Temple's bound with a proved gap for a 12-site piece of the triangular lattice in the Hubbard model

The sites, with one orbital each, lie on a triangular grid:

         1
   2   3   4   5
 6   7   8       9
          10  11
            12

The 18 nearest-neighbour bonds are 2–3–4–5, 6–7–8, 10–11–12, 1–3, 1–4, 2–6, 2–7, 3–7, 3–8, 4–8, 5–9, 8–10, 9–11 and 10–12. The Hamiltonian is H = −t Σ hᵢⱼ + U Σ nᵢ↑nᵢ↓, where hᵢⱼ = Σσ (c†ᵢσ cⱼσ + h.c.) hops along a bond. Here t = 1 and U = 3, so energies are in units of t.

With six electrons and total spin 0, this finite lattice model has 15,730 multiplets, with energies E₀ ≤ E₁ ≤ …. We bound E₀ from both sides, using only products of the Hamiltonian with vectors.

Bounds are rounded outwards: lower ones (including Temple's ρ) down, and upper ones (the mean energies) up. Differences and percentages come from the printed numbers.

Temple's inequality says that a state with mean energy m and variance σ² gives E₀ ≥ m − σ²/(ρ − m), provided that m < ρ ≤ E₁. It follows from ⟨(H − E₀)(H − ρ)⟩ ≥ 0. A Ritz value for E₁ is an upper bound, so it can't serve as ρ. But the repulsion is positive, so no level Eⱼ falls as U grows, and at U = 0 all are known. The one-electron levels are −3.5025, −2.2734, −1.7388, −1.1046, −0.3013, 0.2623, 0.6911, 1, 1.2443, 1.5821, 1.8991 and 2.2417. Listing their occupations from the lowest up, the free singlets begin:

level | occupations | energy
E₀ | 222 | −15.0294
E₁ | 2211 | −14.3952
E₂ | 2121 | −13.8606
E₃ | 2202 | −13.7610
E₄ | 22101 | −13.5919
E₅ | 2112 | −13.2264
E₆ | 21201 | −13.0573
E₇ | 221001 | −13.0283
E₈ | 22011 | −12.9577
E₉ | 2022 | −12.6918
E₁₀ | 1221 | −12.6315
E₁₁ | 2210001 | −12.5995
E₁₂ | 212001 | −12.4937

The free E₁ gives ρ = −14.396, but at U = 3 the best trial state has m = −13.248562, which is above it. So start from E₁₂ ≥ −12.494 and raise U in steps, with the start and the steps planned from the numerical low spectrum up to the final U. Eⱼ ≥ x means that at most j levels lie below x, so finding i of them in a window under x leaves at most j − i below the window, there and at all larger U. Residuals verify each value to 10⁻⁴ (0.8 s in all, without the planning).

U | known | eigenvalues found below that | conclusion
0.1 | E₁₂ ≥ −12.494 | −12.5132, −12.5567, −12.6037 | E₉ ≥ −12.604
0.45 | E₉ ≥ −12.604 | −12.6167, −12.6651, −12.7166 | E₆ ≥ −12.717
0.7 | E₆ ≥ −12.717 | −12.7295 | E₅ ≥ −12.730
1.15 | E₅ ≥ −12.730 | −12.7573, −12.8989 | E₃ ≥ −12.899
1.4 | E₃ ≥ −12.899 | −12.9053 | E₂ ≥ −12.906
2.5 | E₂ ≥ −12.906 | −12.9207 | E₁ ≥ −12.921

So ρ = −12.921 is valid at U = 3, whereas such a chain from E₉ or E₁₀ is estimated to end near −13.33 or −13.10. The trial states are Lanczos vectors grown from the free ground singlet, which has Σ⟨nᵢ↑nᵢ↓⟩ = 2×0.034 + 0.074 + 0.081 + 0.143 + 0.023 + 0.052 + 0.099 + 0.012 + 0.089 + 0.115 + 0.065 = 0.821, and so m ≈ −15.0294 + 3×0.821. The tridiagonal matrix begins with −12.57, −4.47, −0.08, −1.16, 3.53 on its diagonal and 2.24, 3.34, 6.20, 7.05 beside it. Lehmann's bound is Temple's for the vector of the same Krylov space that makes it highest. Widths are shares of the 0.683 that m gains in all.

Lanczos steps | m ≥ E₀ | σ² | ρ − m | Temple | width | Lehmann | width
0 | −12.566 | 5.00 | −0.355 | no bound | – | no bound | –
1 | −13.143 | 0.693 | 0.222 | −16.3 | 462% | −16.00 | 418%
2 | −13.200 | 0.184 | 0.279 | −13.86 | 97% | −13.72 | 76%
3 | −13.221 | 0.115 | 0.300 | −13.61 | 57% | −13.44 | 32%
4 | −13.231 | 0.0624 | 0.310 | −13.44 | 31% | −13.331 | 15%
6 | −13.242 | 0.0217 | 0.321 | −13.310 | 10% | −13.269 | 4.0%
8 | −13.2460 | 0.00784 | 0.3250 | −13.271 | 3.7% | −13.2549 | 1.3%
10 | −13.24749 | 0.00318 | 0.32649 | −13.2573 | 1.4% | −13.2507 | 0.47%
12 | −13.2481 | 0.00145 | 0.3271 | −13.2526 | 0.66% | −13.2494 | 0.19%
15 | −13.24848 | 0.000367 | 0.32748 | −13.2497 | 0.18% | −13.24881 | 0.048%
20 | −13.248562 | 0.000012 | 0.327562 | −13.248599 | 0.0054% | −13.248579 | 0.0025%

Taking E₀ ≈ −13.248562, after three steps the upper bound is off by 0.028 and Temple's by 0.36. The inequality allows the admixed states to sit at ρ, 0.328 above E₀, while their typical excitation energy σ²/(m − E₀) is 0.115/0.028 ≈ 4.1. The numerical E₁ ≈ −12.714 in place of ρ would narrow Temple's last bracket by a factor of 1.63. Temple's last bound is −13.248599, and Lehmann's best gives −13.248579 ≤ E₀ ≤ −13.248562. This singlet is nondegenerate, with the next at least 0.327562 higher.